Casimir bounds for Fe₁₀ as a polyhedron of 12 triangles and 2 quadrilaterals

All 10 sites are Fe³⁺ (s = 5/2). H = Σ J Sᵢ·Sⱼ over 22 bonds (model values, cm⁻¹):
J = 30 on 1–3, 2–3, 3–4, 3–5, 4–5, 4–7, 5–6, 6–7, 6–9, 7–9, 8–9, 9–10
J = 10 on 1–2, 1–5, 2–4, 3–6, 3–7, 4–9, 5–9, 6–10, 7–8, 8–10
Bound E₀, the lowest of its 6.0×10⁷ energies, by splitting H into solvable pieces.

Bounds are rounded outwards (lower ones down, upper ones up). Gaps, the slack and its shares come from the printed numbers.

If H is a sum of pieces, E₀ is at least the sum of their lowest eigenvalues. S(A) sums the spins on the sites A, so S(A)² = Σ s(s+1) + 2Σ Sᵢ·Sⱼ. Two such spins of sizes a and b, coupled to c (written a ⊗ b → c), have S(A)·S(B) = [c(c+1) − a(a+1) − b(b+1)]/2. Images are under the 4 symmetries generated by (1 2)(4 5)(6 7)(8 10) and (1 8)(2 10)(3 9)(4 6)(5 7).

Minimizing each bond, E₀ ≥ −10×10×(5/2)×(5/2 + 1) − 12×30×(5/2)×(5/2 + 1) = −4025. That would need S₃·S(1,2,4,5,6,7) = −6×8.75 = −52.5, below its minimum −40.

A star is a site with some of its neighbours. A linear program shares the couplings among stars:
  25 S₃·S(1,2,4,5) ≥ −25×(5/2)×(10 + 1) = −687.5; likewise S₉·S(6,7,8,10)
  10 S₄·S(2,5,7,9) ≥ −10×(5/2)×(10 + 1) = −275; likewise S₅·S(1,4,6,9), S₆·S(3,5,7,10) and S₇·S(3,4,6,8)
  5 S₄·S(3,5,7) ≥ −5×(5/2)×(15/2 + 1) = −106.25; likewise S₅·S(3,4,6), S₆·S(5,7,9) and S₇·S(4,6,9)
  5 S₁·S(2,3) ≥ −5×(5/2)×(5 + 1) = −75; likewise S₂·S(1,3), S₈·S(9,10) and S₁₀·S(8,9)
Pairs in several pieces get their full J: 2×5 = 10 on 1–2; 25 + 5 = 30 on 1–3, 3–4; 2×10 + 2×5 = 30 on 4–5, 4–7 (and pairs equivalent by symmetry). So E₀ ≥ −2×687.5 − 4×275 − 4×106.25 − 4×75 = −3200. No weights do better: ⟨Sᵢ·Sⱼ⟩ = −7.5 on 1–2, 1–3, 2–3, 8–9, 8–10, 9–10; −6.25 on 1–5, 2–4, 3–4, 3–5, 3–6, 3–7, 4–7, 4–9, 5–6, 5–9, 6–9, 6–10, 7–8, 7–9; −8.75 on 4–5, 6–7 obeys all such inequalities at this energy. But it makes S(1,2,3)² = 26.25 + 2×(−3×7.5) = −18.75, below its minimum 0.75.

Adding triangles:
  5 S(1,2,3)² ≥ 5×(1/2)×(3/2) = 3.75; likewise S(8,9,10)²
  5 S(1,3,5)² ≥ 5×(1/2)×(3/2) = 3.75; likewise S(2,3,4)², S(6,9,10)² and S(7,8,9)²
  10 S₃·S(1,2) ≥ −10×(5/2)×(5 + 1) = −150; likewise S₉·S(8,10)
  6.25 S(3,4,5)² ≥ 6.25×(1/2)×(3/2) = 4.6875; likewise S(6,7,9)²
  3.75 S(3,4,7)² ≥ 3.75×(1/2)×(3/2) = 2.8125; likewise S(3,5,6)², S(4,7,9)² and S(5,6,9)²
  1.25 S(3,6,7)² ≥ 1.25×(1/2)×(3/2) = 0.9375; likewise S(4,5,9)²
  7.5 S₄·S(5,7) ≥ −7.5×(5/2)×(5 + 1) = −112.5; likewise S₅·S(4,6), S₆·S(5,7) and S₇·S(4,6)
Pairs in several pieces get their full J: 3×10 = 30 on 1–3; 12.5 + 10 + 7.5 = 30 on 3–4; 7.5 + 2.5 = 10 on 3–6; 12.5 + 2×7.5 + 2.5 = 30 on 4–5; 4×7.5 = 30 on 4–7 (and pairs equivalent by symmetry). Subtract the squares' s(s+1) terms, 180×8.75 = 1575. So E₀ ≥ 2×3.75 + 4×3.75 − 2×150 + 2×4.6875 + 4×2.8125 + 2×0.9375 − 4×112.5 − 1575 = −2280. Bicliques such as S(3,9)·S(4,5,6,7) gain nothing.

S(A)², S(B)² and S(A)·S(B) commute, so mixed pieces are solvable too, bonded or not:
  −2.7 S(1,2,8,10)·S(4,5,6,7) + 7.1 S(4,5,6,7)² is least at 10 ⊗ 1 → 11: −2.7×10 + 7.1×2 = −12.8
  15 S₃·S(1,2,4,5,6,7) + 2.7 S(1,2,4,5,6,7)² is least at 5/2 ⊗ 6 → 7/2: 15×(−17.5) + 2.7×42 = −149.1 [2 images]
  −2.7 S₁·S(4,7,8,9) + 1.25 S(4,7,8,9)² is least at 5/2 ⊗ 2 → 9/2: −2.7×5 + 1.25×6 = −6 [4 images]
  9.8 S₃·S(1,2,4,5) + 2.4 S(1,2,4,5)² is least at 5/2 ⊗ 5 → 5/2: 9.8×(−15) + 2.4×30 = −75 [2 images]
  −7.5 S₄·S(1,6,8,9) + 1.35 S(1,6,8,9)² is least at 5/2 ⊗ 6 → 17/2: −7.5×15 + 1.35×42 = −55.8 [4 images]
  −0.2 S₁·S₂ ≥ −0.2×(5/2)×(5/2) = −1.25; likewise S₈·S₁₀
  −0.4 S₁·S₆ ≥ −0.4×(5/2)×(5/2) = −2.5; likewise S₂·S₇, S₄·S₈ and S₅·S₁₀
  0.2 S₄·S₅ ≥ −0.2×(5/2)×(5/2 + 1) = −1.75; likewise S₆·S₇
  −10 S₄·S₆ ≥ −10×(5/2)×(5/2) = −62.5; likewise S₅·S₇
Pairs in several pieces get their full J: 5.4 + 4.8 − 0.2 = 10 on 1–2; 15 + 9.8 + 2.7 + 2.5 = 30 on 1–3, 3–4; 5.4 + 4.8 + 2.7 − 2×2.7 − 7.5 = 0 on 1–4; 5.4 + 4.8 + 2.5 − 2.7 = 10 on 1–5; 5.4 + 2.7 + 2.5 − 0.4 − 2.7 − 7.5 = 0 on 1–6; 5.4 − 2×2.7 = 0 on 1–7; 2×2.7 − 2×2.7 = 0 on 1–8; 2.7 − 2.7 = 0 on 1–9; 15 + 2.5 − 7.5 = 10 on 3–6; 14.2 + 2×5.4 + 4.8 + 0.2 = 30 on 4–5; 14.2 + 2×5.4 − 2×7.5 − 10 = 0 on 4–6; 14.2 + 2×5.4 + 2×2.5 = 30 on 4–7 (and pairs equivalent by symmetry). Subtract the squares' s(s+1) terms, 121.6×8.75 = 1064. So E₀ ≥ −12.8 − 2×149.1 − 4×6 − 2×75 − 4×55.8 − 2×1.25 − 4×2.5 − 2×1.75 − 2×62.5 − 1064 = −1913.2.

Any state's mean energy bounds E₀ from above. A collinear state with 3, 4, 6, 9 down frustrates 1–2, 1–5, 3–4, 3–6, 4–9, 6–9, 7–8, 8–10 and gives −10×187.5 − 4×62.5 + 6×62.5 + 2×187.5 = −1375. In a coupled state Sᵢ acts as gᵢS(A) (projection theorem), with g = 1 at first. Joining A to B adds the energy K times the product S(A)·S(B), where K = Σ J gᵢgⱼ over the bonds between them:
  Align S(1,2) to 5: g = 1/2, inner bonds 10×6.25 = 62.5.
  Align S(4,6) to 5: g = 1/2.
  Align S(5,7) to 5: g = 1/2.
  Align S(8,10) to 5: g = 1/2, inner bonds 10×6.25 = 62.5.
  S(4,6) with S(5,7), 5 ⊗ 5 → 1: product (2 − 30 − 30)/2 = −29, K = 4×30×(1/2)×(1/2) = 30, energy −870; g scales by 1/2 and 1/2.
  S(4,5,6,7) with S(8,10), 1 ⊗ 5 → 6: product (42 − 2 − 30)/2 = 5, K = 2×10×(1/4)×(1/2) = 2.5, energy 12.5; g scales by (2 + 5)/42 = 1/6 and 5/6.
  S(1,2) with S₃, 5 ⊗ 5/2 → 5/2: product (8.75 − 30 − 8.75)/2 = −15, K = 2×30×(1/2) = 30, energy −450; g scales by (30 − 15)/8.75 = 12/7 and −5/7.
  S(4…8,10) with S₉, 6 ⊗ 5/2 → 7/2: product (15.75 − 42 − 8.75)/2 = −17.5, K = 2×10×(1/24) + 2×30×(1/24) + 2×30×(5/12) = 85/3, energy −2975/6; g scales by (42 − 17.5)/15.75 = 14/9 and −5/9.
  S(1,2,3) with S(4…10), 5/2 ⊗ 7/2 → 6: product (42 − 8.75 − 15.75)/2 = 8.75, K = 2×10×(7/108)×(6/7) + 2×30×(−5/7)×(7/108) + 2×10×(−5/7)×(7/108) = −70/27, energy −1225/54.
So E₀ ≤ 2×62.5 − 870 + 12.5 − 450 − 2975/6 − 1225/54 = −91855/54, with S = 6.

method | certified E₀ | relative gap to −1808.6
22 bonds | ≥ −4025.0 | 123%
+ 234 stars | ≥ −3200.0 | 77%
+ 14 triangles | ≥ −2280.0 | 26%
+ 52 bicliques | ≥ −2280.0 | 26%
23 pieces as above | ≥ −1913.2 | 5.8%
best mixed pieces found (0.6 s) | ≥ −1893.2 | 4.7%
SDP, ⟨O†O⟩ ≥ 0 for O linear in the spins (15 moments, <0.1 s) | ≥ −2193.7 | 21%
SDP, O quadratic (300 moments, 0.3 s) | ≥ −1823.7 | 0.83%
collinear | ≤ −1375.0 | 24%
coupled | ≤ −1701.0 | 5.9%
matrix-product state (80 multiplets kept, S = 5, 5 s) | ≤ −1808.6 | 0

Uncertified ⟨Sᵢ·Sⱼ⟩, averaged over images, in the matrix-product state (coupled state in brackets): 1.59 (6.25) on 1–2, −5.99 (−7.40) on 1–3, −2.69 (0.56) on 1–5, −1.51 (−0.57) on 3–4, −1.07 (−0.57) on 3–6, −6.55 (−7.25) on 4–5, −6.60 (−7.25) on 4–7. The last split's slack, −1808.6 + 1913.2 = 104.6, divides among its pieces by how far their means in that state (from unrounded correlations) exceed their minima:
piece | mean | minimum | share with images
−7.5 S₄·S(1,6,8,9) + 1.35 S(1,6,8,9)² | −49.2 | −55.8 | 25%
−2.7 S₁·S(4,7,8,9) + 1.25 S(4,7,8,9)² | 0.3 | −6 | 24%
−2.7 S(1,2,8,10)·S(4,5,6,7) + 7.1 S(4,5,6,7)² | 12 | −12.8 | 24%
9.8 S₃·S(1,2,4,5) + 2.4 S(1,2,4,5)² | −69.2 | −75 | 11%
15 S₃·S(1,2,4,5,6,7) + 2.7 S(1,2,4,5,6,7)² | −144.6 | −149.1 | 9%
−0.4 S₁·S₆ | −1.71 | −2.5 | 3%
−0.2 S₁·S₂ | −0.32 | −1.25 | 2%
−10 S₄·S₆ | −61.58 | −62.5 | 2%
0.2 S₄·S₅ | −1.31 | −1.75 | 1%
Rounding makes the shares total 101%.